Is Seidl's plan optimal for three electrons with a softened Coulomb repulsion?

On a continuous line, the unit cells from x = 0 to 7 have constant densities ρ = A 0.8, B 0.4, C 0.4, D 0.75, E 0.35, F 0.2, G 0.1. Pairs at distance d repel with w = 1/√(d² + 2.25). V is the least mean repulsion of any plan, a joint distribution of the 3 positions with density ρ.

Bounds on V are rounded outwards (lower ones down, upper ones up), and percentages come from the printed numbers. Numbers after “at least” are rounded down, and those after “within” up, as is the constant κ.

With ∫xρ = 7.95 and ∫x²ρ = 30.40, the mean d² of a pair is at most (30.40 − 63.2/3) ≈ 9.33, which would need a fixed centre of mass. As w is falling and convex in d², V ≥ 0.881.

The running totals of ρ are 0.8, 1.2, 1.6, 2.35, 2.7, 2.9, 3. Seidl's plan puts particles where they reach t, t + 1 and t + 2, for t uniform in (0, 1), moving linearly through
t | positions | repulsion, at the unrounded positions
0 | 0, 1.5, 3.53 | 1.128
0.2 | 0.25, 2, 3.8 | 1.120
0.35 | 0.44, 2.38, 4 | 1.119
0.6 | 0.75, 3, 4.71 | 1.045
0.7 | 0.88, 3.13, 5 | 1.014
0.8 | 1, 3.27, 5.5 | 0.950
0.9 | 1.25, 3.4, 6 | 0.915
1 | 1.5, 3.53, 7 | 0.836
Integrating over t gives V ≤ 1.044392. The plan would be optimal if w were convex in d, but w is concave below d ≈ 1.06. The tangent at d = 1.91 stays under w down to 0, and using it on that stretch makes w convex and gives V ≥ 1.043160. The two differ because neighbours come within 1.50.

A plan on cell centres becomes a continuous one, with the same distances, when all particles slide together across their cells. This one gives V ≤ 1.083:
probability | cells | d | repulsion, rounded
0.2 | ABD | 1, 3, 2 | 0.555 + 0.298 + 0.400 = 1.253
0.05 | ACD | 2, 3, 1 | 0.400 + 0.298 + 0.555 = 1.253
0.35 | ACE | 2, 4, 2 | 0.400 + 0.234 + 0.400 = 1.034
0.1 | ADD | 3, 3, 0 | 0.298 + 0.298 + 0.667 = 1.263
0.1 | ADF | 3, 5, 2 | 0.298 + 0.192 + 0.400 = 0.890
0.1 | BDF | 2, 4, 2 | 0.400 + 0.234 + 0.400 = 1.034
0.1 | BDG | 2, 5, 3 | 0.400 + 0.192 + 0.298 = 0.890

For a lower bound, take any plan and round each coordinate up or down at random, independently and without bias, to a mesh of spacing h. That adds a variance of h²/6 on average, so if w″ ≤ κ the repulsion rises by at most κh²/6 for each pair, or κh²/2 in all. Here w″ peaks at d² = 3.375, and κ = 0.06 suffices. Whatever the plan, each cell's weight goes equally to its ends, giving node occupations m. So for any potential u on the nodes, the rounded plan costs at least the mesh bound, Σmu + min(repulsion − Σu), minimized over all their configurations. For h = 1, with an optimal u rounded:
x = 0, 1, 2, 3, 4, 5, 6, 7: m = 0.4, 0.6, 0.4, 0.575, 0.55, 0.275, 0.15, 0.05; u = 0.286, 0.505, 0.495, 0.495, 0.457, 0.238, 0.094, 0
Rounded down, Σmu is 1.2309 and the minimum is −0.2043, with particles at 1, 3 and 6.

Finer meshes, with upper bounds from sliding plans across cells of side h (the best of which stands for V in gap/V), give
h | nodes | mesh bound | κh²/2, rounded up | V ≥ | V ≤ | gap/V | time
1 | 8 | 1.026 | 0.030 | 0.996 | 1.083 | 8.3% | 0.01 s
1/2 | 15 | 1.0467 | 0.0075 | 1.0392 | 1.0494 | 0.98% | 0.01 s
1/4 | 29 | 1.04483 | 0.00188 | 1.04295 | 1.04576 | 0.27% | 0.01 s
1/8 | 57 | 1.04446 | 0.00047 | 1.04399 | 1.04481 | 0.079% | 0.04 s
1/16 | 113 | 1.044380 | 0.000118 | 1.044262 | 1.044504 | 0.023% | 0.1 s
1/32 | 225 | 1.044399 | 0.000030 | 1.044369 | 1.044411 | 0.0040% | 0.7 s

The best of these bounds are 1.044369 ≤ V ≤ 1.044392, so Seidl's plan is within 0.0023%, but not proved optimal. Changing the range in w = 1/√(d² + s), and taking the better of the mesh h = 1/16 and the bounds from Seidl's plan:
s | V ≥ | V ≤ | Seidl's plan | which is
0.25 | 1.2453 | 1.2454 | 1.2454 | optimal, as the tangent at d = 0.64 leaves w unchanged at all its distances
1 | 1.1549 | 1.1550 | 1.1550 | optimal, as the tangent at d = 1.28 leaves w unchanged at all its distances
6.25 | 0.83592 | 0.83601 | 0.83958 | too high by at least 0.42%
20.25 | 0.5662 | 0.5663 | 0.5723 | too high by at least 1.0%